Two bosons and an impurity in a one-dimensional trap

Two identical bosons A of mass 3 and an atom B of mass 1 move on a continuous line, each in a harmonic trap with ħ = ω = 1. Pairs repel by gδ(x − x′), with g(AA) = 0.5 and g(AB) = 10. E is the third level of odd parity of the internal motion, without the centre of mass's ½.

Bounds are rounded outwards (lower ones down, upper ones up). Gaps come from the printed numbers.

In mass-scaled coordinates this is a plane oscillator, where a pair of reduced mass μ makes a δ line of strength γ = g√μ: 0.5√(3/2) = 0.61237 for AA and 10√(3/4) = 8.6603 for AB. Each ordering fills a wedge of angle φ, with cos²φ = (3/2) × (3/4)/3² = 1/8 (69.295°) for AAB and cos²φ = (3/4) × (3/4)/1² = 9/16 (41.410°) for ABA. Free levels are 2, 4, 4, 6, 6, 6, 8, 8, …, and hard cores on all three pairs give 1 + 360°/69.295° in AAB, so 4 ≤ E ≤ 6.196.

In the free states with (3, 0) and (1, 2) quanta along and across AA, √π V = 0.61237 × [[1, 0], [0, 1/2]] + 2 × 8.6603 × [[0.1455, −0.1302], [−0.1302, 0.4521]] ≈ [[3.133, −2.255], [−2.255, 8.137]], with eigenvalues 2.267 and 9.003, so first order estimates 4 + 9.003/√π = 9.079, beyond even the hard-core value.

Weinstein weakens each line by letting it act on only n Hermite modes. With G their free resolvent, each negative eigenvalue of 1/γ + G(ε) is a level lifted above ε. Take ε = 4.63 and the mode x exp(−x²/2), which leaves 3.13 for the motion across. On one line G = Γ(−1.315)/2Γ(−0.815) = −0.26096. Between lines whose directions differ by θ, √π G = Σⱼ C(2j, j) 4⁻ʲ cos²ʲ⁻¹θ (cos²θ − 2j sin²θ)/(2j + 2 − ε):
AA and AB, θ = 69.295°: √(1/8) × [−1/2.63 + (13/16)/0.63 − (81/512)/1.37 − (205/8192)/3.37 − 0.00367/5.37 + …], so the whole series gives G = 0.15674
AB and the other AB, θ = 180° − 41.410°: −√(9/16) × [−1/2.63 + (5/32)/0.63 − (513/2048)/1.37 − 0.204/3.37 − 0.143/5.37 + …], so G = 0.18115.
On AA and the normalized sum of the AB modes (whose coupling to AA gains √2), 1/γ + G = [[1.63299 − 0.26096, 0.22166], [0.22166, 0.11547 − 0.26096 + 0.18115]], with eigenvalues −0.00015 and 1.41. Of three free levels under 4.63, two can stay, so E ≥ 4.63. At 4.68, [[1.416, 0.196], [0.196, 0.088]] lifts zero of three, too few.

Rayleigh–Ritz with polynomials in each wedge's polar coordinates gives upper bounds. Gaps are relative to the shift from 4, about 1.03.
n | trial functions | lower | upper | gap | time
1 | hard cores | 4.63 | 6.20 | 152% | 80 ms
2 | 12 | 5.02 | 5.57 | 53% | 90 ms
4 | 40 | 5.02868 | 5.02929 | 0.059% | 0.10 s
8 | 84 | 5.0287356 | 5.0287404 | 0.00047% | 0.14 s
16 | 180 | 5.02873877 | 5.02873945 | 6.6×10⁻⁵% | 0.30 s
So 5.02873877 ≤ E ≤ 5.02873945. Eight modes give 4.796 without AA (whose trial ⟨V⟩ is 0.214) and 4.274 without AB (whose trial ⟨V⟩ is 0.098).

The same methods enclose the other low levels of this symmetry.
level | free | bounds (lower at n = 8) | all cores hard
lowest | 2 | [2.56314, 2.56328] | 1 + 180°/69.295° ≈ 3.598 in AAB
second | 4 | [4.51025, 4.51064] | 3 + 180°/69.295° ≈ 5.598 in AAB
fourth | 6 | [6.47442, 6.47519] | 5 + 180°/69.295° ≈ 7.598 in AAB
fifth | 6 | [7.001247, 7.001262] | 3 + 360°/69.295° ≈ 8.195 in AAB
sixth | 6 | [7.531349, 7.531355] | 1 + 540°/69.295° ≈ 8.793 in AAB

Scaling all couplings:
g(AA), g(AB) | lower at n = 16 | upper
0.05, 1 | 4.3674872 | 4.3674873
0.25, 5 | 4.8267148 | 4.8267149
1, 20 | 5.2712932 | 5.2712956
5, 100 | 5.8801841 | 5.8801847